Eleven spin-polarized electrons in a three-dimensional parabolic dot

N = 11 spin-polarized electrons have H = Σ½(pᵢ² + rᵢ²) + ΣV(rᵢⱼ) on ℝ³, in oscillator units, with V = 1/r for each of 55 pair distances r. This is Hooke's atom with ω = 1 in atomic units. E is the ground-state energy.

Bounds are rounded outwards (lower ones down, upper ones up), and the constants in the Onsager bound in the safe direction. Gaps come from the printed numbers.

Filling shells gives 1 × 1.5 + 3 × 2.5 + 6 × 3.5 + 1 × 4.5 = 34.5 for V = 0, of which 33 is internal. Keeping fractions x of the internal kinetic energy and y of the trap leaves 33√(xy).

Tangent: convexity in r² gives 1/r ≥ 3/(2 × 2.95) − r²/(2 × 2.95³). Over 55 pairs that uses 11 × 1/2.95³ = 0.42848 of the trap, so E ≥ 1.5 + 33√0.57152 + 82.5/2.95, at least 54.41.

Pairs: give them 0.1 of the kinetic energy and 0.49 of the trap, as 0.2p²/11 + 0.49r²/22 + 1/r each. Its levels are certified to be at least 0.5717 in odd states. So E ≥ 1.5 + 33√(0.9 × 0.51) + 55 × 0.5717 ≥ 55.30. Giving them everything, as Hall and Post do, yields 51.68.

Onsager: centre a countercharge 11 on the centre of mass, ρ = 0, filling a ball of radius 2.9. Its potential is at least 16.5(1 − ρ²/25.23)/2.9, and its self-energy is 72.6/2.9. Spreading each electron in a ball of radius 2.9/∛11 costs at most 0.9∛11/2.9. As field energy is positive, ΣV + 0.451024 × ½Σρᵢ² ≥ 1 × (37.5517 − 7.5923) up to rounding, so E ≥ 1.5 + 33√0.548976 + 29.9594, at least 55.91.

From above, average the C(10, 1) determinants of least quanta at internal frequency Ω. By relative quanta q, with 1/r in units of √(Ω/2π):
q | pairs | ⟨1/r⟩ | product
1 | 549/16 | 4/3 | 45.750
3 | 155/8 | 1 | 19.375
5 | 21/16 | 5/6 | 1.094
The sum is 66.219, so the energy is 1.5 + 16.5(Ω + 1/Ω) + 26.418√Ω, and Ω = 0.72 gives E ≤ 58.72.

Relative to the shift 58.72 − 34.5, the gaps are 18% for the tangent, 14% for pairs and 12% for Onsager, so 55.91 ≤ E ≤ 58.72.

For other N:
N | free | tangent point | tangent bound | radius | Onsager | Ω | upper
5 | 12.5 | 2.55 | 16.57 | 2.55 | 16.49 | 0.81 | 17.39
10 | 30 | 2.9 | 46.66 | 2.85 | 47.75 | 0.72 | 50.17
12 | 39 | 3 | 62.45 | 2.95 | 64.41 | 0.71 | 67.61
22 | 86 | 3.45 | 159.50 | 3.35 | 169.39 | 0.63 | 176.45